Blume–Capel model on the square lattice, with J₁, h and D

The infinite square lattice consists of the integer points (x, y), with metric R² = x² + y². Each site has a spin S = 0 or ±1, and H = Σ J SᵢSⱼ + Σ D Sᵢ² − Σ h Sᵢ, counting each pair once, with couplings labelled by symmetry class.

class | R² | example | pairs per site
1 | 1 | (0,0) to (1,0) | 2

Bound the ground-state energy per site, E₀, for (J₁, h, D) = (2, 7, 2), (3, 1, 2) and (−5, 1, 2).

With spatial averages M = ⟨S⟩, Q = ⟨S²⟩ and C = ⟨SᵢSⱼ⟩, the energy per site is E = 2J₁C₁ − hM + DQ. An inequality that holds in every state of a small cluster can be averaged over all the cluster's symmetry images. That makes it a linear constraint on these moments in any configuration, periodic or not. Below, a, b, c, … are the values on a cluster's sites, in order, and brackets give the classes of their pairs. Each step adds a constraint that the last optimum violates, and minimizes E again. The steps were picked from a wider search, with the final certificate known.

For (2, 7, 2), E = −7M + 2Q + 4C₁. Term by term, E ≥ −11 at the moments (M, Q, C₁) = (1, 0, −1).
On the site a (0,0), the integer N = a has ⟨N⟩ = M and ⟨N²⟩ = Q, so N(N−1) ≥ 0 gives L₁ = −M + Q ≥ 0. It was −1 at the last optimum; now linear programming gives E ≥ −9 at (1, 1, −1).
On (0,0), (1,0) [in class 1], (a+b−1)(a+b−2) ≥ 0 gives L₂ = 1 − 3M + Q + C₁ ≥ 0. It was −2; now E ≥ −13/3 at (1/3, 1, −1).
On the sites of L₂, (a+b)(a+b−1) ≥ 0 gives L₃ = −M + Q + C₁ ≥ 0. It was −1/3; now E ≥ −7/2 at (1/2, 1, −1/2).
On the sites of L₂, −a − b + ab ≥ −1 in all 3² states, so L₄ = 1 − 2M + C₁ ≥ 0. It was −1/2; now E ≥ −5/2 at (1/2, 1/2, 0).
The certificate is E + 5/2 = (1/2)L₁ + (3/2)L₃ + (5/2)L₄, in which no term is negative. From above, a search of periodic cells suggests S = +1 where x + y ≡ 0 mod 2; otherwise S = 0 (2-site √2×√2 cell). Per cell SᵢSⱼ sums to 0 over 4 pairs, which matches the optimum, so E₀ = −5/2.
Relative to the ordering energy (a uniformly random configuration’s energy minus this one’s), 4/3 + 5/2 = 23/6, the gap went 222%, 170%, 48%, 26%, 0, and dropping one constraint reopens it to 39% (L₃) or 26% (L₄). Dropping just L₁ costs nothing. For general couplings the multipliers are (h + D − 4J₁)/2 on L₁, (4J₁ − h + D)/2 on L₃ and (h − D)/2 on L₄. Varying h alone, the proof holds for 6 ≤ h ≤ 10. Below 6 the structure is beaten by S = −1 where x + y ≡ 0 mod 2; otherwise S = +1 (2-site √2×√2 cell), with moments (0, 1, −1). Above 10 it is beaten by S = +1 everywhere, with moments (1, 1, 1).

For (3, 1, 2), E = −M + 2Q + 6C₁. With L₁ to L₄, E ≥ −5 at (−1, 0, −1).
On the sites of L₂, (a+b)(a+b+1) ≥ 0 gives L₅ = M + Q + C₁ ≥ 0. It was −2; now E ≥ −4 at (0, 1, −1).
The certificate is E + 4 = (3/2)L₃ + (1/2)L₅ + 4(1 + C₁). Take S = −1 where x + y ≡ 0 mod 2; otherwise S = +1 (2-site √2×√2 cell). Per cell SᵢSⱼ sums to −4 over 4 pairs, which matches the optimum, so E₀ = −4.
Relative to the ordering energy, 4/3 + 4 = 16/3, the gap went 19%, 0, and dropping one constraint reopens it to 19% (L₅). Dropping just L₃ costs nothing. The simpler choice of S = +1 everywhere has moments (1, 1, 1), so the certificate's nonzero terms are L₃ = 1, L₅ = 3 and 1 + C₁ = 2, and it lies (3/2)·1 + (1/2)·3 + 4·2 = 11 above the lower bound.

For (−5, 1, 2), E = −M + 2Q − 10C₁. With L₁ to L₅, E ≥ −10 at (0, 0, 1).
On the sites of L₂, (a−b)(a−b−1) ≥ 0 gives L₆ = Q − C₁ ≥ 0. It was −1; now E ≥ −9 at (1, 1, 1).
The certificate is E + 9 = L₁ + L₆ + 9(1 − C₁). Take S = +1 everywhere. Per cell SᵢSⱼ sums to 2 over 2 pairs, which matches the optimum, so E₀ = −9.
Relative to the ordering energy, 4/3 + 9 = 31/3, the gap went 9.7%, 0, and dropping one constraint reopens it to 9.7% (L₆). Dropping just L₁ costs nothing. For general couplings the multipliers are h on L₁, D − h on L₆ and h − 2J₁ − D on (1 − C₁). Varying h alone, the proof holds for 0 ≤ h ≤ 2.

The searches whose results were kept took 0.2 s.